Zero-point energy of ²⁰⁸Pb³⁵Cl⁺ from local energies

The ¹Σ⁺ state of ²⁰⁸Pb³⁵Cl⁺, not rotating, is modelled in cm⁻¹ on the whole line by

H = −0.9517 d²/dx² + V, V = 39900y² − 1200y³ + 1800y⁴, y = 1 − e⁻ˣ < 1.

Here x = 1.3(r − 2.358) for a bond length r in Å, and the reduced mass 29.936 u gives the kinetic coefficient K = 0.9517. V was fitted to CCSD(T)/def2-TZVPP energies from 2.16 to 2.68 Å (rms error 0.4 cm⁻¹ about its unrounded minimum) and made to keep a single well outside that range; the rounded numbers define H.

Enclose the lowest eigenvalue E₀, and test the spectroscopic formulas for ²⁰⁸Pb³⁵Cl⁺ against it. All claims are about this model, not about experiment.

Bounds, including any figure marked "at least", are rounded outwards (lower ones down, upper ones up). Slacks and percentages come from the printed numbers.

Expanding, V = 39900(x² − 1.03x³ + 0.6736x⁴ + …). Perturbation theory then gives levels Y₀₀ + ωₑ(v + ½) − ωₑxₑ(v + ½)², with ωₑ = 2√(0.9517·39900) = 389.7323697, ωₑxₑ = 0.9318471 and Dunham's constant Y₀₀ = 0.0194897.

A Morse curve D(y − η)² has levels (2v + 1)√(KD)(1 − η) − K(v + ½)². With D = 39705.8 and η = 2.5×10⁻⁵, V minus that curve is about −2.482×10⁻⁵ + 1.985y + 194.2y² − 1200y³ + 1800y⁴, which is at least −0.005 (lowest at y = −0.005). So

E₀ ≥ √(0.9517·39705.8)·0.999975 − 0.9517/4 − 0.005 ≥ 194.14.

For A = d/dx + W(y), H = K A†A + U with U = V − KW² + K(1 − y)dW/dy, so E₀ ≥ min U. A linear W repeats the Morse comparison. A term wy² in W would cancel the −1200y³ at w ≈ −3.08, and keeps U bounded below for |w| < √(1800/0.9517) = 43.5. Take

W = −0.51503 + 204.786y − 3.08y²,
U ≈ 194.6424 − 0.003933y − 8.891y² + 0.5522y³ + 1791y⁴.

U has minima 194.6315 at y = −0.050 and 194.6312 at y = 0.050, so E₀ ≥ 194.631. That removes 96% of the Morse bound's slack. It is still 0.022 under the best upper bound below, 194.6526414. In an uncertified grid solution the discarded K⟨A†A⟩ accounts for under 10⁻⁵ cm⁻¹, and the rest is the mean of U above the bound.

From above, take φ = exp(−204.28x − 204.8e⁻ˣ). Integrating by parts, 409.6⟨yⁿ⁺¹⟩ = (1.04 − n)⟨yⁿ⟩ + n⟨yⁿ⁻¹⟩, so ⟨y⟩ = 0.002539, ⟨y²⟩ = 0.0024416542, ⟨y³⟩ = 6.675×10⁻⁶ and ⟨y⁴⟩ = 1.7851×10⁻⁵. The kinetic energy is 0.9517·204.28/2, and

E₀ ≤ ⟨H⟩ ≈ 97.206638 + 97.422003 − 0.008010 + 0.032132, at most 194.65277.

The local energy Hφ/φ ≈ 194.651 + 7.796y − 17.19y² − 1200y³ + 1800y⁴ has variance σ² = 0.14235. Also V ≥ 39700y² − 1, which puts E₁ above 579.9. Temple's inequality, E₀ ≥ ⟨H⟩ − σ²/(E₁ − ⟨H⟩), then lowers ⟨H⟩ by 0.14235/(579.9 − 194.65277) ≈ 0.000370, to E₀ ≥ 194.65239.

Now multiply φ by a polynomial F(y). Any positive ψ gives Barta's bound E₀ ≥ min Hψ/ψ, which is the factorization with W = −ψ′/ψ; a linear program chooses F for it. Temple's bound uses the F of lowest energy (Ritz's). Each slack is the distance below 194.6526414, relative to the anharmonic shift |E₀ − ωₑ/2| = 0.214.

degree ≤ | Barta | slack | Temple | slack | Ritz (upper) | time
0 | 156.72 | 17700% | 194.65239 | 0.12% | 194.65277 | 300 ms
2 | 193.77 | 412% | 194.65240 | 0.11% | 194.65276 | 400 ms
4 | 194.636 | 7.8% | 194.6526413 | 4.7×10⁻⁵% | 194.6526414 | 500 ms
6 | 194.652602 | 0.018% | 194.6526413 | 4.7×10⁻⁵% | 194.6526414 | 800 ms
8 | 194.6526399 | 0.00070% | 194.6526413 | 4.7×10⁻⁵% | 194.6526414 | 1.2 s

Barta's certificate for degree ≤ 4 is F = 1 − 0.005y + 0.004y² + 1.027y³ + 0.5y⁴. Its local energy dips to 194.6362 at y = −0.048 and 194.6364 at y = 0.048, while φ has an rms width of 0.049 in y. Sturm's theorem shows that neither F nor (H − 194.636)(Fφ)/φ has a root with y ≤ 1.

Barta's bound passes Temple's for φ alone at degree 6. For ²⁰⁸Pb³⁵Cl⁺ the best enclosure is 194.6526413 ≤ E₀ ≤ 194.6526414 cm⁻¹. Hence ωₑ/2 = 194.866 is too high by at least 0.21, ωₑ/2 − ωₑxₑ/4 = 194.6332 is too low by at least 0.019 and ωₑ/2 − ωₑxₑ/4 + Y₀₀ = 194.6527128 is too high by at least 7.1×10⁻⁵.

Gaps and ratios use the printed bounds unless stated. Intermediate decimals and uncertified values are each rounded from full precision. The final lower bound is the table's at degree 4, and the worked certificates are lower rungs.